One qubit and two modes with transverse and quadrature coupling

With Pauli matrices X, Y, Z and untruncated oscillators a and b, in units of a's quantum,
H = 0.5Z + a†a + 0.5b†b + 0.4X(a + a†) + [0.8iYb† + h.c.].
Bound the ground energy E from below, by sums of squares and by constraints on the ground state's moments.

Bounds are rounded outwards (lower ones down, upper ones up). Gaps and percentages come from the printed numbers, unless stated otherwise.

H is real and commutes with Z(−1)^(a†a + b†b). A Ritz state with up to 16 quanta gives E ≤ −1.36865, which is S ≈ 0.869 below the uncoupled level at −0.500. Dropping the squares A†A with A = 0.4X + a and 0.5A†A with A = 1.6iY + b leaves −1.44 + 0.5Z, so E ≥ −1.9400, a gap of 0.66 S.

Any other squares A†A may be dropped too, if what remains acts on the qubit alone. Letting A combine a, a†, b, b† and qubit operators of the same symmetry gives −1.5457, closing 69% of that gap. Further terms in A, the best pair first:
Zb and Zb†: −1.4128, 92% closed (in their place, the pair with Za would reach about −1.4745).
Za and Za†: −1.4098, 93% closed.

Pruned and rounded, such a certificate is H = R + Σ Qᵢⱼvᵢ†vⱼ, with Q positive semidefinite and given by its lower triangle:
v = (X, iY, a, a†, b, b†, Zb, Zb†),
Q = [1.297; −0.267, 0.056; 0.242, −0.033, 0.979; 0.158, −0.033, 0, 0.021; 0.064, −0.016, −0.008, 0.008, 0.023; 0.063, −0.016, −0.008, 0.008, 0.02, 0.019; 0.712, −0.146, 0.008, 0.091, 0.017, 0.019, 0.431; −0.088, 0.019, −0.091, −0.008, −0.019, −0.017, −0.02, 0.027].
Expanding reproduces H's terms with oscillators, for example:
Xa: 0.242 + 0.158 = 0.4
iYb: −0.712 − 0.088 + 0.016 − 0.016 = −0.8
a†a: 0.979 + 0.021 = 1
b†b: 0.023 + 0.019 + 0.431 + 0.027 = 0.5
iYa: 0.033 − 0.033 = 0
Xb: 0.064 + 0.063 − 0.146 + 0.019 = 0
ab: −0.008 + 0.008 = 0
b†a: −0.008 + 0.008 = 0
b²: 0.02 − 0.02 = 0
Zab: −0.091 + 0.091 = 0
What remains is R = −1.42, so E ≥ −1.42. This short version closes 91% of the first gap.

Allowing every A that is linear in the oscillators is the same as minimizing ⟨H⟩ over moments of degree 2 with all ⟨A†A⟩ ≥ 0, and gives −1.4098. An eigenstate also has ⟨[H, O]⟩ = 0, which that optimum violates. Of the most violated cases, these four gain most, with shares from unrounded bounds:
[H, iYb] = 0.8 + Xb − 0.5iYb − 0.8(Zab + Za†b) has the mean −0.12. Imposed alone, it closes 47% of what is left.
[H, Xb] = 0.8Z − 0.5Xb + iYb − 1.6(Zb² − Zb†b) has the mean −0.12. Imposed alone, it closes under 1% of what is left.
[H, iYa] = −0.4Z + Xa − iYa − 0.8(Za² + Za†a) has the mean −0.0090. Imposed alone, it closes under 1% of what is left.
[H, Xa] = −0.4 − Xa + iYa − 1.6(Zab − Zb†a) has the mean 0.0054. Imposed alone, it closes under 1% of what is left.
A ground state has ⟨O†[H, O]⟩ ≥ 0 as well, since O cannot lower its energy. The cases that limit the fourth moments are
O = a²: ⟨0.8Xa†²a + 2a†²a²⟩ ≤ 0.
O = ab: ⟨0.8iYa†b†a + 0.4Xa†b†b + 1.5a†b†ab⟩ ≤ 0.
O = b²: ⟨1.6iYb†²b + b†²b²⟩ ≤ 0.

In the table O runs over the products whose commutator fits the degree, and ⟨Oᵢ†[H, Oⱼ]⟩ is a positive matrix.
constraints | moments | lower bound | gap/S | time
degree 2: squares | 17 | −1.4098 | 0.047 | 10 ms
and [H, O] | 17 | −1.3762 | 0.0087 | 10 ms
and O†[H, O] | 17 | −1.3761 | 0.0086 | 20 ms
degree 4: squares alone | 75 | −1.4098 | 0.047 | 50 ms
and O†[H, O] for O = a², ab, b² | 75 | −1.3774 | 0.010 | 40 ms
and [H, O] | 75 | −1.3708 | 0.0025 | 40 ms
and O†[H, O] | 75 | −1.36889 | 2.8e-4 | 70 ms
Squares of degree 4 alone gain nothing, as their quartic terms cannot cancel. The solver's residuals are bounded with the ground state's ‖aᵏψ‖ ≤ 0.4ᵏ and ‖bᵏψ‖ ≤ 1.6ᵏ, which follow from taking those powers for O. Maximizing ⟨H⟩ under the last row's constraints gives E ≤ −1.3638 with no trial state.

With ⟨H⟩ held below the Ritz bound, the sixth row encloses these moments of the equal mixture of ground states:
moment | first row's optimum (uncertified) | proved
⟨Z⟩ | −0.287 | [−0.26, −0.22]
⟨Xa⟩ | −0.086 | [−0.081, −0.075]
⟨iYb⟩ | 1.449 | [1.41, 1.47]
⟨a²⟩ | 0.034 | [0.030, 0.033]
⟨a†a⟩ | 0.011 | [0.006, 0.010]
⟨b†b⟩ | 2.218 | [2.14, 2.30]